Ground state of 5 logarithmic charges on the interval (−2, 3) beside 3 fixed charges

5 classical unit charges move on the interval (−2, 3), with the pair energy −ln|x − x′|. Each also has the energy U(x) = −3 ln|x + 2| − 3 ln|x| − ln|x − 3|, from a charge 3 fixed at −2, a charge 3 fixed at 0 and a charge 1 fixed at 3. Find the lowest energy E₀, and how many charges lie on each side of 0.

Bounds, including the cost of any other n, are rounded outwards (lower ones down, upper ones up). Gaps come from the printed bounds.

With the order fixed, and the number n of charges left of 0, every term is convex, so the energy lies above its tangent plane and a stationary point is that sector's minimum. Following Stieltjes, let y = Π(x − x_i). The force on x_i from the other mobile charges is y″/(2y′), and must equal U′ = −3/(x + 2) − 3/x − 1/(x − 3). So (x³ − x² − 6x)y″ + (14x² − 20x − 36)y′ vanishes at all 5 zeros of y, and is a multiple of y. The leading power fixes the factor as 90x + λ, with λ still free.

Moving 90xy to the left leaves a tridiagonal eigenvalue problem for λ:
1 ↦ −90x
x ↦ −76x² − 20x − 36
x² ↦ −60x³ − 42x² − 84x
x³ ↦ −42x⁴ − 66x³ − 144x²
x⁴ ↦ −22x⁵ − 92x⁴ − 216x³
x⁵ ↦ −120x⁵ − 300x⁴
The leading minors of λ minus this matrix, by the three-term recursion, are
λ
λ² + 20λ − 3240
λ³ + 62λ² − 8784λ − 136080
λ⁴ + 128λ³ − 13332λ² − 888624λ + 19012320
λ⁵ + 220λ⁴ − 10628λ³ − 2677632λ² + 16947360λ + 2983651200
λ⁶ + 340λ⁵ + 9172λ⁴ − 4797792λ³ − 216377280λ² + 10882252800λ + 232556832000

The last has 6 real roots. Each gives a y with a different n, as isolating its zeros in interval arithmetic shows, so every sector is covered. Σx and E use the unrounded zeros.
λ | Σx | zeros | n | E, at least
−232.19 | −5.1 | −1.657, −1.356, −1.025, −0.689, −0.373 | 5 | 2.6235
−153.893 | −1.541 | −1.597, −1.246, −0.865, −0.484, 2.652 | 4 | −11.3146
−82.694 | 1.696 | −1.519, −1.101, −0.646, 2.197, 2.765 | 3 | −20.7948
−17.635 | 4.653 | −1.41, −0.886, 1.736, 2.395, 2.818 | 2 | −26.3143
43.266 | 7.421 | −1.23, 1.315, 1.984, 2.503, 2.849 | 1 | −28.150858
103.147 | 10.143 | 0.969, 1.59, 2.138, 2.575, 2.87 | 0 | −26.3210
Each sector attains its E, so −28.150858 ≤ E₀ ≤ −28.150857, with n = 1. Any other n costs at least 1.8 more. For n = 1, y ≈ x⁵ − 7.421x⁴ + 16.76x³ − 3.802x² − 27.49x + 22.87.

Cluster bounds, for comparison. Averaging over all subsets of m charges, E is 20/(m(m − 1)) times the mean energy of a subset in the weaker field tU, with t = (m − 1)/4. The same equation gives a subset's minimum. The last column is the gap per pair, relative to the unit coupling.
m | t | best positions | minimum | factor | lower bound | gap
2 | 1/4 | −1.204, 2.645 | −3.29738 | 10 | −32.974 | 48%
3 | 1/2 | −1.22, 1.853, 2.772 | −9.21934 | 10/3 | −30.732 | 26%
4 | 3/4 | −1.226, 1.504, 2.307, 2.822 | −17.53328 | 5/3 | −29.223 | 11%